Ising model on the quartz net: how to share the energy among clusters

The infinite quartz net has sites (1,0,0), (0,1,1), (1,1,2), repeated with periods (2,0,0), (0,2,0) and (0,0,3), with metric R² = 2x² + 2xy + 2y² + z². Each site has a spin σ = ±1, and H = Σ J σᵢσⱼ − Σ h σᵢ, counting each pair once, with couplings labelled by symmetry class.

class | R² | example | pairs per site
1 | 3 | (1,0,0) to (0,1,1) | 2
2 | 6 | (1,0,0) to (1,1,2) | 2

Bound the ground-state energy per site, E₀, for (J₁, J₂, h) = (4, 1, 7), (4, 2, 5) and (6, 4, 3).

With spatial averages M = ⟨σ⟩ and C = ⟨σᵢσⱼ⟩, the energy per site is E = 2J₁C₁ + 2J₂C₂ − hM. If a cluster's energy ε averages to E over its symmetry images, then E₀ ≥ min ε. Equal shares divide each coefficient by the number of such terms in the cluster. Optimized shares, from a linear program, move weight between terms that are congruent under the lattice's symmetries. Consistent marginals also allow differences of congruent products that are not in H, which average to zero too. Every bound is checked exactly on all states. The clusters need not be nested, and a site's letter also stands for its value.

sites | cluster | terms in M, C₁, C₂ | states up to symmetry
5 | a (1,0,0), b (−1,2,0), c (0,1,1), d (−1,1,2), e (1,1,2) | 5, 4, 2 | 14
6 | a (1,1,−1), b (1,0,0), c (1,2,0), d (0,1,1), e (2,1,1), f (1,1,2) | 6, 6, 4 | 24
8 | a (1,−1,−1), b (−1,1,−1), c (1,−2,0), d (−1,0,0), e (1,0,0), f (−1,2,0), g (0,−1,1), k (0,1,1) | 8, 8, 2 | 84
10 | a (0,1,−2), b (2,1,−2), c (1,1,−1), d (1,0,0), e (1,2,0), f (0,1,1), g (2,1,1), k (1,1,2), l (1,0,3), m (1,2,3) | 10, 10, 8 | 288
11 | a (1,1,−1), b (1,0,0), c (1,2,0), d (0,1,1), e (2,1,1), f (1,1,2), g (1,0,3), k (1,2,3), l (0,1,4), m (2,1,4), o (1,1,5) | 11, 12, 10 | 576

The 5-site cluster can be checked by hand. The table below lists its states up to symmetry, with their sums of the terms in M, C₁, C₂, and their energies.
For (4, 1, 7), equal shares for (M, C₁, C₂) are (−7/5, 2, 1), which gives ε₁ ≥ −51/5. Adding (21/40)(a + b + d + e) − (21/10)c, which averages to 0, gives ε₁′ ≥ −6.
For (4, 2, 5), equal shares are (−1, 2, 2), which gives ε₂ ≥ −7. Adding (1/6)(a + b + d + e) − (2/3)c, which averages to 0, gives ε₂′ ≥ −17/3.
For (6, 4, 3), equal shares are (−3/5, 3, 4), which gives ε₃ ≥ −43/5. Adding −(3/20)(a + b + d + e) + (3/5)c, which averages to 0, gives ε₃′ ≥ −8.

abcde | sums of its terms | 5ε₁ | 4ε₁′ | ε₂ | 3ε₂′ | 5ε₃ | 2ε₃′
+++++ | 5, 4, 2 | 15 | 12 | 7 | 21 | 85 | 34
++++− | 3, 2, 0 | −1 | −5 | 1 | 2 | 21 | 9
+++−− | 1, 0, −2 | −17 | −22 | −5 | −17 | −43 | −16
++−++ | 3, −4, 2 | −51 | −24 | −7 | −17 | −29 | −14
++−+− | 1, −2, 0 | −27 | −9 | −5 | −12 | −33 | −15
++−−− | −1, 0, −2 | −3 | 6 | −3 | −7 | −37 | −16
+−++− | 1, 0, −2 | −17 | −22 | −5 | −17 | −43 | −16
+−+−+ | 1, 0, 2 | 3 | −6 | 3 | 7 | 37 | 16
+−+−− | −1, −2, 0 | −13 | −23 | −3 | −12 | −27 | −9
+−−+− | −1, 0, −2 | −3 | 6 | −3 | −7 | −37 | −16
+−−−+ | −1, 0, 2 | 17 | 22 | 5 | 17 | 43 | 16
+−−−− | −3, 2, 0 | 41 | 37 | 7 | 22 | 39 | 15
−−+−− | −3, −4, 2 | −9 | −24 | −1 | −7 | −11 | −2
−−−−− | −5, 4, 2 | 85 | 68 | 17 | 51 | 115 | 46

For (4, 1, 7), take σ = −1 only where z ≡ 0 mod 2 (6-site cell). Its moments (M, C₁, C₂) are (0, −1, 1), so E₀ ≤ −6. The table gives a lowest state of each cluster under equal shares, and its lower bounds. Gaps, in brackets, are relative to the ordering energy (a uniformly random configuration’s energy minus this one’s), 6. Consistent marginals gain nothing over optimized shares on these clusters.

sites | lowest state | equal | optimized
5 | ++−++ | −51/5 (70%) | −6
6 | −++++− | −7 (17%) | −6
8 | +−++−+−+ | −31/4 (29%) | −6
10 | ++−++++−++ | −9 (50%) | −6
11 | −++++−++++− | −1163/165 (17%) | −6

So E₀ = −6. On 5 sites equal shares pick ++−++, which, averaged over the cluster's symmetries, gives ⟨c⟩ = −1 but ⟨a⟩ = 1, although these are congruent.

For (4, 2, 5), take σ = −1 only where y ≡ 0 mod 2 (3-site cell). Its moments are (1/3, −1/3, −1/3), so E₀ ≤ −17/3. Gaps, in brackets, are relative to the ordering energy, 17/3. Consistent marginals gain nothing over optimized shares on these clusters.

sites | lowest state | equal | optimized
5 | ++−++ | −7 (24%) | −17/3
6 | −++++− | −25/3 (47%) | −17/3
8 | +−++−+−+ | −37/4 (63%) | −17/3
10 | ++−++++−++ | −39/5 (38%) | −17/3
11 | −++++−++++− | −1211/165 (30%) | −17/3

So E₀ = −17/3.

For (6, 4, 3), take σ = −1 only where z ≡ 0, 1 mod 4 (12-site cell). Its moments are (0, 0, −1), so E₀ ≤ −8. Gaps, in brackets, are relative to the ordering energy, 8. Consistent marginals gain nothing over optimized shares on these clusters.

sites | lowest state | equal | optimized
5 | +++−− | −43/5 (7.5%) | −8
6 | −++++− | −13 (63%) | −8
8 | +−++−+−+ | −59/4 (84%) | −8
10 | ++−−−+++−− | −52/5 (30%) | −8
11 | −++++−++++− | −559/55 (27%) | −8

So E₀ = −8.

The linear programs for the two largest clusters took 0.1 s on 10 sites and 0.3 s on 11 sites.